Density-matrix bounds for H₂SiSiH as the Si1–Si2 bond stretches, (7e, 7o)

The model geometry is planar Cs, with these bond lengths in Å: Si1–Si2 2.29; Si1–H1 1.53; Si2–H2 1.50; Si2–H3 1.49. Angles: H2–Si2–Si1 130°, H3–Si2–Si1 123°, H1–Si1–Si2 87°. Dihedral: H2–Si2–Si1–H1 0°. From there Si1–Si2 is set to r = 1.9, 2.29, 2.7, 3.3, 3.9, 4.6 and 5.7 Å, the pieces moving rigidly. At each point H is the Coulomb Hamiltonian of 7 electrons in the 7 natural orbitals of a ²A″ CASSCF/def2-SVP solution, with 12 inner orbitals (10 a′, 2 a″) kept full. The orbitals are instead those of ²A′ at 4.6 and 5.7 Å. This finite model is defined by its integrals in double precision, and its lower bounds say nothing about the continuum.

Orbitals at 2.29 Å (Cs labels; main atomic weights):
1 (a′): σ(Si1–Si2); Si2 3s 32%, Si1 3p 24%, Si2 3p 20%
2 (a′): σ(Si2–H2); H2 1s 48%, Si2 3p 40%
3 (a′): on Si1; Si1 3s 50%, Si1 3p 43%
4 (a″): π(Si1–Si2); Si2 3p 69%, Si1 3p 30%
5 (a″): π*(Si1–Si2); Si1 3p 63%, Si2 3p 25%, non-valence 12%
6 (a′): σ*(Si1–Si2, Si2–H2); Si1 3p 35%, Si2 3s 29%, H2 1s 19%
7 (a′): σ*(Si1–Si2, Si2–H2); Si2 3p 41%, H2 1s 24%, non-valence 13%

E(r) is H's lowest doublet eigenvalue, in millihartree (mEh) from −579.326 hartree. The correlation energy will mean its depth below Φ, the high-spin determinant of these orbitals with most weight in that state. How do the lower bounds hold up along this path, and what do they prove about its shape?

Energy bounds are rounded outwards (lower ones down, upper ones up). The gaps and percentages that follow come from the printed numbers, and are rounded up where marked ≤.

⟨H⟩ is linear in the one- and two-electron density matrices (the moments), so its minimum under conditions that every state obeys is a lower bound, here certified in interval arithmetic. The minimizing moments are called the optimum. With annihilators a, occupations n = a†a and their total N, ⟨B†B⟩ ≥ 0 for any linear combination B of monomials aa (D), a†a† (Q) or a†a (G). For aaa (T1) or a†aa (T2), the three-electron terms cancel in ⟨B†B + BB†⟩ ≥ 0. With S_z = S = 1/2, the sum rules are ⟨X(N↑ − 4)⟩ = ⟨X(N↓ − 3)⟩ = ⟨XS₊⟩ = 0 for X = 1 or a†a.

Full CI gives the trial state Ψ, which is numerically exact, so the gaps below are the lower bounds' own slack.
r | state | natural occupations | weight of Φ | correlation energy | E ≤
1.9 Å | ²A″ | 1.99 1.98 1.93 1.00 0.04 0.03 0.02 | 0.95 | 42.7 | 17.448
2.29 Å | ²A″ | 1.98 1.98 1.93 1.00 0.06 0.04 0.02 | 0.94 | 47.3 | −47.483
2.7 Å | ²A″ | 1.98 1.96 1.92 0.99 0.07 0.06 0.02 | 0.92 | 54.8 | −31.222
3.3 Å | ²A″ | 1.98 1.94 1.83 0.98 0.17 0.09 0.02 | 0.85 | 69.9 | 11.801
3.9 Å | ²A″ | 1.98 1.94 1.55 1.00 0.46 0.07 0.02 | 0.67 | 98.8 | 37.627
4.6 Å | ²A′ | 1.98 1.94 1.91 1.00 0.09 0.06 0.02 | 0.91 | 52.5 | 26.255
5.7 Å | ²A′ | 1.98 1.94 1.91 1.00 0.09 0.06 0.02 | 0.91 | 52.3 | 25.179

Lower bounds, with each gap as a share of the correlation energy:
r | DQ | DQG | DQG+T1 | DQG+T1+T2
1.9 Å | −117.1 (315%) | 9.86 (18%) | 15.518 (4.5%) | 17.336 (0.26%)
2.29 Å | −292 (517%) | −56.31 (19%) | −49.431 (4.1%) | −47.613 (0.27%)
2.7 Å | −425 (719%) | −40.90 (18%) | −33.145 (3.5%) | −31.384 (0.30%)
3.3 Å | −572 (835%) | 1.98 (14%) | 10.005 (2.6%) | 11.606 (0.28%)
3.9 Å | −677 (723%) | 31.32 (6.4%) | 36.823 (0.81%) | 37.562 (0.066%)
4.6 Å | −700 (1383%) | 25.449 (1.5%) | 26.170 (0.16%) | 26.252 (0.0057%)
5.7 Å | −802 (1582%) | 24.627 (1.1%) | 25.148 (0.059%) | 25.178 (≤ 0.0020%)
mean seconds | 0.3 | 0.5 | 0.9 | 7.4

Next is the DQG optimum, uncertified. An eigenvalue is the least value of a condition's mean square over B with coefficients of norm 1 (– if above −10⁻⁵).
r | DQG gap | largest difference from Ψ's occupations | T1 eigenvalue | T2 eigenvalue | gap closed by T1
1.9 Å | 7.588 | 0.053 | −0.010 | −0.015 | 75%
2.29 Å | 8.827 | 0.021 | −0.012 | −0.020 | 78%
2.7 Å | 9.678 | 0.026 | −0.017 | −0.026 | 80%
3.3 Å | 9.821 | 0.041 | −0.026 | −0.033 | 82%
3.9 Å | 6.307 | 0.039 | −0.029 | −0.035 | 87%
4.6 Å | 0.806 | 0.0040 | −0.0054 | −0.014 | 89%
5.7 Å | 0.552 | 0.0030 | −0.0066 | −0.016 | 94%

At 2.29 Å, Ψ has the leading weights |2221000⟩ 0.939, |2201200⟩ 0.019, |2202100⟩ 0.0043 (digits are occupations of that point's natural orbitals, in order). The DQG optimum violates T1, for example on orbitals 1 [σ(Si1–Si2)], 3 [on Si1], 4 [π(Si1–Si2)] and 5 [π*(Si1–Si2)]. Take B₁ = a₅↓a₄↓a₃↓ and B₂ = a₅↓a₄↓a₁↓ (braces are anticommutators).
rounded mean of | Ψ | DQG
{B₁†, B₁} = n₃↓n₄↓n₅↓ + (1−n₃↓)(1−n₄↓)(1−n₅↓) = 1 − n₃↓ − n₄↓ − n₅↓ + n₃↓n₄↓ + n₃↓n₅↓ + n₄↓n₅↓ | 0.0093 | 0.0057
{B₂†, B₂} = n₁↓n₄↓n₅↓ + (1−n₁↓)(1−n₄↓)(1−n₅↓) | 0.0064 | 0.0002
{B₁†, B₂} = [n₄↓n₅↓ − (1−n₄↓)(1−n₅↓)]a†₃↓a₁↓ = −(1 − n₄↓ − n₅↓)a†₃↓a₁↓ | 0.0042 | 0.0048
In the last column the cross term's size exceeds the Cauchy–Schwarz limit √(0.0057×0.0002) = 0.0011. For B = B₁ − B₂, ⟨B†B + BB†⟩ = 0.0057 + 0.0002 − 2×0.0048 = −0.0037, against 0.0073 in Ψ. Alone, this 2×2 block gives E ≥ −56.25, closing 0.7% of the gap.

That optimum also violates T2, for example on orbitals 1 [σ(Si1–Si2)], 3 [on Si1], 4 [π(Si1–Si2)], 5 [π*(Si1–Si2)] and 6 [σ*(Si1–Si2, Si2–H2)]. Take B₁ = a†₄↓a₄↑a₃↑, B₂ = a†₃↓a₆↑a₃↑ and B₃ = a†₁↓a₅↑a₄↑, with {B₂†, B₃} = 0.
rounded mean of | Ψ | DQG
{B₁†, B₁} = n₃↑n₄↑(1−n₄↓) + (1−n₃↑)(1−n₄↑)n₄↓ = n₄↓ + n₃↑n₄↑ − n₃↑n₄↓ − n₄↑n₄↓ | 0.9547 | 0.9447
{B₂†, B₂} = n₃↑(1−n₃↓)n₆↑ + (1−n₃↑)n₃↓(1−n₆↑) | 0.0045 | 0.0053
{B₃†, B₃} = (1−n₁↓)n₄↑n₅↑ + n₁↓(1−n₄↑)(1−n₅↑) | 0.0043 | 0.0038
{B₁†, B₂} = −[n₃↑ + (1−n₃↑)]a†₃↓a†₄↑a₆↑a₄↓ = −a†₃↓a†₄↑a₆↑a₄↓ | −0.0288 | −0.0435
{B₁†, B₃} = [n₄↑ + (1−n₄↑)]a†₁↓a†₃↑a₅↑a₄↓ = a†₁↓a†₃↑a₅↑a₄↓ | 0.0423 | 0.0639
For B = B₁ + 5B₂ − 9B₃, the last column gives ⟨B†B + BB†⟩ = 0.9447 + 25×0.0053 + 81×0.0038 − 10×0.0435 − 18×0.0639 = −0.2002, against 0.3661 in Ψ. Alone, this 3×3 block gives E ≥ −56.28, closing 0.3% of the gap.

At 3.3 Å, where the DQG gap is largest in mEh, Ψ has the leading weights |2221000⟩ 0.846, |2201200⟩ 0.046, |2211100⟩ 0.033. The DQG optimum violates T2, for example on orbitals 2 [on Si1], 3 [σ(Si1–Si2)] and 5 [σ*(Si1–Si2)]. Take B₁ = n₂↑a₃↓, B₂ = n₂↓a₃↓ and B₃ = a†₂↑a₅↑a₂↓.
rounded mean of | Ψ | DQG
{B₁†, B₁} = n₂↑n₃↓ + n₂↑(1−n₃↓) = n₂↑ | 0.970 | 0.957
{B₂†, B₂} = n₂↓n₃↓ + n₂↓(1−n₃↓) | 0.969 | 0.951
{B₃†, B₃} = (1−n₂↑)n₂↓n₅↑ + n₂↑(1−n₂↓)(1−n₅↑) | 0.005 | −0.003
{B₁†, B₂} = n₂↑n₂↓n₃↓ + n₂↑n₂↓(1−n₃↓) = n₂↑n₂↓ | 0.965 | 0.948
{B₁†, B₃} = −a†₂↑a†₃↓a₂↑a†₂↑a₅↑a₂↓ = −a†₂↑a†₃↓a₅↑a₂↓ | 0.000 | −0.010
{B₂†, B₃} = −a†₂↑a₅↑a₂↓a†₂↓a†₃↓a₂↓ = a†₂↑a†₃↓a₅↑a₂↓ | 0.000 | 0.010
The last column's −0.003 for B₃ is already impossible, and the cross terms make it worse. For B = B₁ − B₂ + B₃, ⟨B†B + BB†⟩ = 0.957 + 0.951 − 0.003 − 2×0.948 − 2×0.010 − 2×0.010 = −0.031, against 0.014 in Ψ. Alone, this 3×3 block gives E ≥ 2.37, closing 4.0% of the gap.

That optimum also violates T1, for example on orbitals 2 [on Si1], 3 [σ(Si1–Si2)], 4 [Si2 3pπ], 5 [σ*(Si1–Si2)] and 6 [Si1 3pπ]. Take B₁ = a₄↑a₃↑a₂↓ and B₂ = a₆↑a₅↑a₂↓.
rounded mean of | Ψ | DQG
{B₁†, B₁} = n₂↓n₃↑n₄↑ + (1−n₂↓)(1−n₃↑)(1−n₄↑) = 1 − n₂↓ − n₃↑ − n₄↑ + n₂↓n₃↑ + n₂↓n₄↑ + n₃↑n₄↑ | 0.867 | 0.862
{B₂†, B₂} = n₂↓n₅↑n₆↑ + (1−n₂↓)(1−n₅↑)(1−n₆↑) | 0.010 | −0.003
{B₁†, B₂} = [n₂↓ + (1−n₂↓)]a†₃↑a†₄↑a₆↑a₅↑ = a†₃↑a†₄↑a₆↑a₅↑ | 0.063 | 0.094
The last column's −0.003 for B₂ is already impossible, and the cross term makes it worse. For B = B₁ − 6B₂, ⟨B†B + BB†⟩ = 0.862 − 36×0.003 − 12×0.094 = −0.374, against 0.471 in Ψ. Alone, this 2×2 block gives E ≥ 2.11, closing 1.3% of the gap.

At 5.7 Å, Ψ has the leading weights |2221000⟩ 0.915, |2201200⟩ 0.043, |2021020⟩ 0.030. The DQG optimum violates T1, for example on orbitals 1 [σ(Si2–H2)], 2 [on Si1] and 6 [Si1 3pπ]. Take B₁ = a₂↓a₂↑a₁↑ and B₂ = a₆↓a₆↑a₁↑.
rounded mean of | Ψ | DQG
{B₁†, B₁} = n₁↑n₂↑n₂↓ + (1−n₁↑)(1−n₂↑)(1−n₂↓) = 1 − n₁↑ − n₂↑ − n₂↓ + n₁↑n₂↑ + n₁↑n₂↓ + n₂↑n₂↓ | 0.960 | 0.974
{B₂†, B₂} = n₁↑n₆↑n₆↓ + (1−n₁↑)(1−n₆↑)(1−n₆↓) | 0.040 | 0.025
{B₁†, B₂} = [n₁↑ + (1−n₁↑)]a†₂↑a†₂↓a₆↓a₆↑ = a†₂↑a†₂↓a₆↓a₆↑ | −0.174 | −0.174
In the last column the cross term's size exceeds the Cauchy–Schwarz limit √(0.974×0.025) = 0.156. For B = B₁ + 5B₂, ⟨B†B + BB†⟩ = 0.974 + 25×0.025 − 10×0.174 = −0.141, against 0.220 in Ψ. Alone, this 2×2 block gains next to nothing.

One point's lower bound and another's upper bound enclose E(5.7 Å) − E(2.29 Å), which the trial energies put at 72.662.
conditions | at least | at most | width over that
DQG | 24.627 − (−47.483) = 72.11 | 25.179 − (−56.31) = 81.489 | 13%
DQG+T1 | 25.148 − (−47.483) = 72.631 | 25.179 − (−49.431) = 74.61 | 2.7%
DQG+T1+T2 | 25.178 − (−47.483) = 72.661 | 25.179 − (−47.613) = 72.792 | 0.18%
DQG proves that 2.29 Å is the lowest of these points in this orbital space, whereas DQ cannot rule out 1.9 Å, 2.7 Å, 3.3 Å, 3.9 Å, 4.6 Å or 5.7 Å.